The saturation field of the spin-(1, 3/2) Heisenberg bond-alternating chain with single-ion anisotropy

Each cell n ∈ ℤ has spins aₙ and bₙ of lengths 1 and 3/2 (ħ = 1), and

H = H₀ − h Sᶻ_total, with H₀ = Σₙ [aₙ·bₙ + 0.5 bₙ·aₙ₊₁ − (aᶻₙ)² − (bᶻₙ)²].

Bracket h_sat, the least h at which the polarized state is a ground state.

Bounds and percentage ranges are rounded outwards (lower ends down, upper ends up), but values after ≈ are rounded to the nearest. Excesses come from the printed numbers.

The polarized state has ⟨H₀⟩ = 3/2 + 0.5 × 3/2 − 1 − 9/4 = −1 per cell. A magnon (one spin lowered by a step) of momentum k costs an eigenvalue of h + T, where the Hermitian matrix T has

T_aa = −1.25, T_bb = 0.5, T_ab = √6 (0.5 + 0.25 e^(−ik)).

With u = cos k, det(h + T) = h² − 0.75h − 1.5u − 2.5. This is h² − 0.75h − 4 at k = 0 and h² − 0.75h − 1 at k = π. Over all k, the largest root in h occurs at k = 0. Below it a magnon lowers the energy, so h_sat ≥ h₁ = (3 + √265)/8 ≈ 2.40985.

For each spin let ν = s − Sᶻ and β = S⁺/√(2s). Then, summing the quadratic form over sites, H = const + β†(h + T)β + V, with

V = Σₙ [ν(aₙ)ν(bₙ) + 0.5 ν(bₙ)ν(aₙ₊₁) + (h − 3.25) ν(aₙ)(ν(aₙ) − 1)/2 + (h − 2.5) ν(bₙ)(ν(bₙ) − 1)/3].

Magnons attract through ν(aₙ)(ν(aₙ) − 1) and ν(bₙ)(ν(bₙ) − 1), so h₁ might not suffice.

N magnons that change H₀ by E prove h_sat ≥ −E/N. A site named twice is lowered twice. On Bloch sums of the magnon pairs a₁a₁, a₁b₁, a₁a₂ and b₁a₂ with momentum 0, H₀ changes by [[−4.5, 0.5√6, 0, 0.25√6], [0.5√6, 0.25, 0.25√6, 0], [0, 0.25√6, −2.5, 0.5√6], [0.25√6, 0, 0.5√6, −0.25]], with lowest level at most −4.9169, so h_sat ≥ 2.4584, above h₁. Each row below limits the span from the first magnon to the last, in sites ordered a₁, b₁, a₂, …, which cramps the larger N.

N | greatest span | states | momentum | mean span | h_sat ≥ | above h₁?
2 | 48 | 98 | 0 | 0.5 | 2.5271 | yes
3 | 24 | 649 | 0 | 9.8 | 2.4864 | yes
4 | 12 | 884 | 0 | 6.9 | 2.5195 | yes
5 | 8 | 856 | 0 | 6.0 | 2.4393 | yes
6 | 6 | 605 | 0 | 4.2 | 2.4385 | yes

The two magnons favour a₁a₁ (73%), a₁b₁ (7.5%) and a₁a₂ (6.6%), with the rest spread over other configurations.

From above, H is the sum of the translates of

K = a₁·b₁ + (1/2) b₁·a₂ − (1/2) [(aᶻ₁)² + (aᶻ₂)²] − (bᶻ₁)² − h[(1/2) (aᶻ₁ + aᶻ₂) + bᶻ₁],

whose polarized state lies below all its states with 1, 2, 3 and 4 magnons beyond h ≈ 2.953, 3.309, 2.452 and 2.420 respectively (no larger number needs more than the highest of these), so h_sat ≤ 3.309. Longer runs of sites, and added terms that cancel between translates, give these upper bounds:

best cluster tried of each length | equal shares | best terms added | excess over 2.5271 | time
a₁b₁a₂ | 3.309 | 2.569 | 1.7% | 0.05 s
a₁…b₂ | 3.305 | 2.560 | 1.3% | 0.1 s
a₁…a₃ | 3.649 | 2.547 | 0.79% | 0.3 s
a₁…b₃ | 2.941 | 2.543 | 0.63% | 7 s

So 2.5271 ≤ h_sat ≤ 2.543, which exceeds h₁ by 4.8 to 5.6%. The lower bound comes from the row with N = 2 and greatest span 48, and the upper from the row a₁…b₃, by separate certificates that are not printed.

With coupling g on (aᶻₙ)² + (bᶻₙ)², and 2, 3 and 4 magnons kept within spans of only 32, 16 and 10 sites, which can understate or hide their binding:

g | h₁ | reached at | from 2 to 4 magnons | best upper bound on a₁…a₃
−0.25 | (6 + √58)/4 ≈ 3.4039 | k = 0 | not needed | 3.4040
−0.5 | (9 + √241)/8 ≈ 3.0655 | k = 0 | not needed | 3.0656
−1.5 | (−3 + 3√33)/8 ≈ 1.7792 | k = 0 | 2.4266 (N = 2) | 2.4313
−2 | (−9 + √337)/8 ≈ 1.1697 | k = 0 | 2.3839 (N = 2) | 2.3854